Bose–Hubbard model on the dice lattice at filling 1

Each site of the infinite dice lattice (a triangular array of A sites, with a B site in every triangle joined to its corners) holds any number of bosons, n = b†b. An A site (1/3 of all) has 6 neighbours, and a B site has 3 neighbours.
H = −Σ_⟨ij⟩ K_ij + Σ u_i, with K_ij = b_i†b_j + h.c. and u = 2n(n − 1).
Bound e, the lowest energy per site at mean density ⟨n⟩ = 1.

Bounds and percentage ranges are rounded outwards (lower ends down, upper ends up). Gaps and other percentages come from the printed numbers.

Anderson's bound writes H as a sum of overlapping cluster Hamiltonians h, each at least its lowest level. A chemical potential handles the density: replacing u by v = u + 0.7n shifts e by 0.7. Each h conserves N = Σ n, so small N can be diagonalized (levels at or near the minimum are rounded down, to certified floors). For the tail of large N, h is bounded by a sum of one-site floors, since ±K_ij ≤ n_i + n_j.
A bond, from A to B, has h = −K₁₂ + (1/6)v₁ + (1/3)v₂. On |0, 2⟩, |1, 1⟩, |2, 0⟩ it is [1.8, −√2, 0; −√2, 0.35, −√2; 0, −√2, 0.9]. For N = 0…4 the lowest levels are 0, −0.827, −1.2415, −1.224, −0.773. For whole n the floor is (1/3)n² − (73/60)n ≥ 0.6n − 2.45 on A and (2/3)n² − (43/30)n ≥ 0.6n − 1.4 on B, so h ≥ 0.6N − 3.85, which is at least −0.85 from N = 5 on. So e ≥ −0.7 + 2 × (−1.2415) ≥ −3.183.

For the star of bonds around an A site, let h be u + 1.06n at the centre, plus the mean of 2u + 2.12n − 6K over its 6 neighbours. For N = 0…9 the lowest levels are 0, −1.768, −2.999, −3.907, −4.561, −4.988, −5.1992, −5.197, −4.981, −4.549, and none is below −3.903 from there to N = 14. For whole n the floor is 2n² − 6.94n ≥ 1.8n − 9.48 on the centre and (2/3)n² − (197/150)n ≥ 1.8n − 3.56 on each of 6 tips, so h ≥ 1.8N − 30.84, which is at least −3.84 from N = 15 on. The stars add up to H with u replaced by u + 1.06n, so e ≥ −1.06 + 1/3 × (−5.1992) ≥ −2.794.

Trial states bound e from above. The best Gutzwiller product of one-site states that was found has probabilities P(0), P(1), … ≈ 0.189, 0.463, 0.278, 0.063, 0.007, <0.001, … with |⟨b⟩| = 1.08 on A, and 0.311, 0.513, 0.159, 0.016, 0.001, <0.001, … with |⟨b⟩| = 0.90 on B. From its unrounded amplitudes, on-site energy 1.2444 and hopping −3.86737 give e ≤ −2.622. Products of clusters of 2 and 1 sites, holding 1/6 of the bonds, give −2.630. Those of 4 sites, holding 5/12 of the bonds, give −2.642.

In the table, a cluster's bonds first have equal weights within a class, each with its share of its ends. Then each u, n and bond gets its own weight. The chemical potential is optimized for every entry. Sectors up to the listed N (lower for a row's smaller clusters) are certified one by one, on symmetric states, which hold the lowest level by Perron–Frobenius. Gaps from the reweighted bounds to −2.642 are relative to T = 3.87, the size of the hopping energy in the cluster product.
clusters | sites | N ≤ | states in the largest sector | e ≥ (equal) | e ≥ (reweighted) | gap | seconds
bonds | 2 | 24 | 25 | −3.180 | −3.180 | 14% | 0.1
4-rings | 4 | 10 | 91 | −2.896 | −2.896 | 6.6% | 0.08
two 4-rings on one bond | 6 | 15 | 7872 | −2.823 | −2.813 | 4.4% | 2
stars | 7, 4 | 17 | 797 | −2.820 | −2.794 | 3.9% | 0.7

Once averaged over the lattice's symmetries, a state has the same ⟨n⟩, ⟨u⟩ and ⟨K⟩ throughout each class, and reweighting exploits that. The optimum of the equally weighted stars has these uncertified averages:
part | averages | its best share of the class's u or K
α: 1 A site of degree 6 | ⟨n⟩ = 1.22, ⟨u⟩ = 1.85 | 0.99
β: 6 B sites of degree 1 | ⟨n⟩ = 0.84, ⟨u⟩ = 0.65 | 0.99
6 bonds α–β | ⟨K⟩ = 1.90 | 0.99
γ: 1 B site of degree 3 | ⟨n⟩ = 0.94, ⟨u⟩ = 0.89 | 0.01
δ: 3 A sites of degree 1 | ⟨n⟩ = 1.35, ⟨u⟩ = 2.12 | 0.01
3 bonds γ–δ | ⟨K⟩ = 2.13 | 0.01
After reweighting, and leaving out any cluster whose bonds get almost no weight, ⟨u⟩ = 1.96 on A sites, ⟨u⟩ = 0.73 on B sites and ⟨K⟩ = 1.97 on bonds. Leaving the weights of n, of u or of the bonds unoptimized gives −2.808, −2.817 or −2.814. With all weights free, also making equivalent sites agree on every P(n) up to n = 4 gives −2.793. Thus −2.793 ≤ e ≤ −2.642, and the Gutzwiller bound is too high by 0.51% to 4.5% of T.

With the hopping scaled by s, using reweighted stars:
s | e ≥ | Gutzwiller e ≤ | its largest |⟨b⟩|
1/4 | −0.222 | −0.100 | 0.77
1/2 | −0.930 | −0.796 | 0.98
3/4 | −1.829 | −1.676 | 1.04
5/4 | −3.789 | −3.603 | 1.10
3/2 | −4.802 | −4.603 | 1.12
2 | −6.859 | −6.639 | 1.14
As e is concave in s, the true hopping energy at s = 1 is at least (−6.859 + 2.642)/1 = −4.217 and at most (−2.642 + 0.93)/0.5 = −3.424.